Do 5fδ and 5gφ cross in MgH¹²⁺?

An electron in ℝ³ has H = −½Δ − 12/r_A − 1/r_B in atomic units, with A and B fixed R apart. In ξ = (r_A+r_B)/R and η = (r_B−r_A)/R, the level 5fδ has axial angular momentum m = 2, one node in ξ and one node in η, and 5gφ has m = 3, no node in ξ and one node in η (the names are those of the united atom). Are their energies E(R) ever equal?

Bounds are rounded outwards (lower ones down, upper ones up). The column "apart by at least" and the percentage come from the printed bounds.

5fδ starts from charge 13's 5f as −169/50. 4dδ and 5fδ never cross, so at large R they end at −9/2 (n = 4 on A) and −72/25 (n = 5 on A), 5fδ with parabolic numbers n₁ = 1, n₂ = 1. There it is about −72/25 − 1/R.
5gφ starts from charge 13's 5g as −169/50 + 0.01639R². 4fφ and 5gφ never cross, so at large R they end at −9/2 (n = 4 on A) and −72/25 (n = 5 on A), 5gφ with parabolic numbers n₁ = 0, n₂ = 1. There it is about −72/25 − 1/R − 5/(8R²).
These series put 5fδ lower at small R and 5gφ lower at large R.

With E = −2p²/R², 2r_Ar_B(H−E) is the sum of X = −∂(ξ²−1)∂ + m²/(ξ²−1) + p²(ξ²−1) − 13Rξ on ξ > 1 and Y = −∂(1−η²)∂ + m²/(1−η²) + p²(1−η²) − 11Rη on |η| < 1. 5fδ pairs X's second eigenvalue α with Y's second β, and 5gφ the lowest with the second. As α + β grows with p and vanishes at the level, a level is above a trial energy exactly when its α + β > 0 there. On Laguerre and Legendre series, X and Y are diagonal plus a sum of squares. Dropping the squares beyond a cut gives exact floors under α and β, and zeroing the coefficients beyond it gives ceilings.
At R = 0.5 and p = 0.6496, 5fδ has α ≤ −12.267 and β ≤ 12.265, so α + β ≤ −0.002; 5gφ has α ≥ −20.234 and β ≥ 20.236, so α + β ≥ 0.002. So 5fδ < −2(0.6496/0.5)² < 5gφ.
At R = 0.7 and p = 0.9085, 5fδ has α ≥ −12.490 and β ≥ 12.492, so α + β ≥ 0.002; 5gφ has α ≤ −20.469 and β ≤ 20.459, so α + β ≤ −0.01. So 5gφ < −2(0.9085/0.7)² < 5fδ.
Hence they cross between 0.5 and 0.7. At 0.7, cuts at N Laguerre and L Legendre terms give:
N | L | 5gφ | 5fδ | apart by at least | time
3 | 3 | [−3.60, −3.36] | [−3.73, −3.27] | overlap | 6 ms
4 | 5 | [−3.37068, −3.37044] | [−3.36901, −3.36827] | 0.00143 | 6 ms
4 | 7 | [−3.37046, −3.37044] | [−3.36829, −3.36828] | 0.00215 | 6 ms

Bisecting [0.5, 0.7], with cuts that enclose each level to 1/30 of their difference before rounding:
R | 5fδ | 5gφ | lower | N, L (each the larger of the two levels')
0.6 | [−3.37294, −3.37293] | [−3.37324, −3.37323] | 5gφ | 5, 6
0.55 | [−3.37476, −3.37475] | [−3.37442, −3.37441] | 5fδ | 5, 6
0.58 | [−3.373702, −3.373701] | [−3.373725, −3.373724] | 5gφ | 5, 7
0.56 | [−3.37442, −3.37441] | [−3.37420, −3.37419] | 5fδ | 5, 6
0.57 | [−3.37407, −3.37406] | [−3.37397, −3.37396] | 5fδ | 5, 6
0.575 | [−3.373885, −3.373884] | [−3.373845, −3.373843] | 5fδ | 5, 7
0.578 | [−3.3737750, −3.3737748] | [−3.3737724, −3.3737722] | 5fδ | 6, 7
0.579 | [−3.373739, −3.373738] | [−3.373749, −3.373748] | 5gφ | 6, 7
A crossing lies in [0.578, 0.579], a range of 0.17%. The product RE falls as R grows, by the virial theorem, so the energy there is between 0.579×(−3.3738)/0.578 ≥ −3.380 and 0.578×(−3.3737)/0.579 ≤ −3.367, using long cuts for 5fδ's floor at 0.579 and its ceiling at 0.578.

There, uncertified, 5fδ has kinetic energy 3.3525, ⟨ξ⟩ = 4.91 and ⟨η⟩ = 0.02 in its eigenfunctions of X and Y, and 5gφ has 3.3600, 6.11 and 0.03, so the slopes differ by 0.0075/0.578 ≈ 0.013.

Since RE falls, on a stretch [x, y] the difference 5fδ − 5gφ is at least (y × 5fδ's floor at y − x × 5gφ's ceiling at x)/y:
on [1.489, 1.5], (1.489×3.327 − 1.5×3.296)/1.5 ≥ 0.00660;
on [1.478, 1.489], (1.478×3.328 − 1.489×3.298)/1.489 ≥ 0.00541;
on [1.467, 1.478], (1.467×3.329 − 1.478×3.299)/1.478 ≥ 0.00522;
on [1.457, 1.467], (1.457×3.329 − 1.467×3.3)/1.467 ≥ 0.00630;
on [1.447, 1.457], (1.447×3.33 − 1.457×3.301)/1.457 ≥ 0.00614;
on [1.437, 1.447], (1.437×3.331 − 1.447×3.302)/1.447 ≥ 0.00597;
on [1.427, 1.437], (1.427×3.332 − 1.437×3.303)/1.437 ≥ 0.00581;
on [0.7, 0.70022], (0.7×3.3704 − 0.70022×3.3683)/0.70022 ≥ 0.00104.
With 380 more such stretches, not shown, that excludes a crossing from 0.7 to 1.5.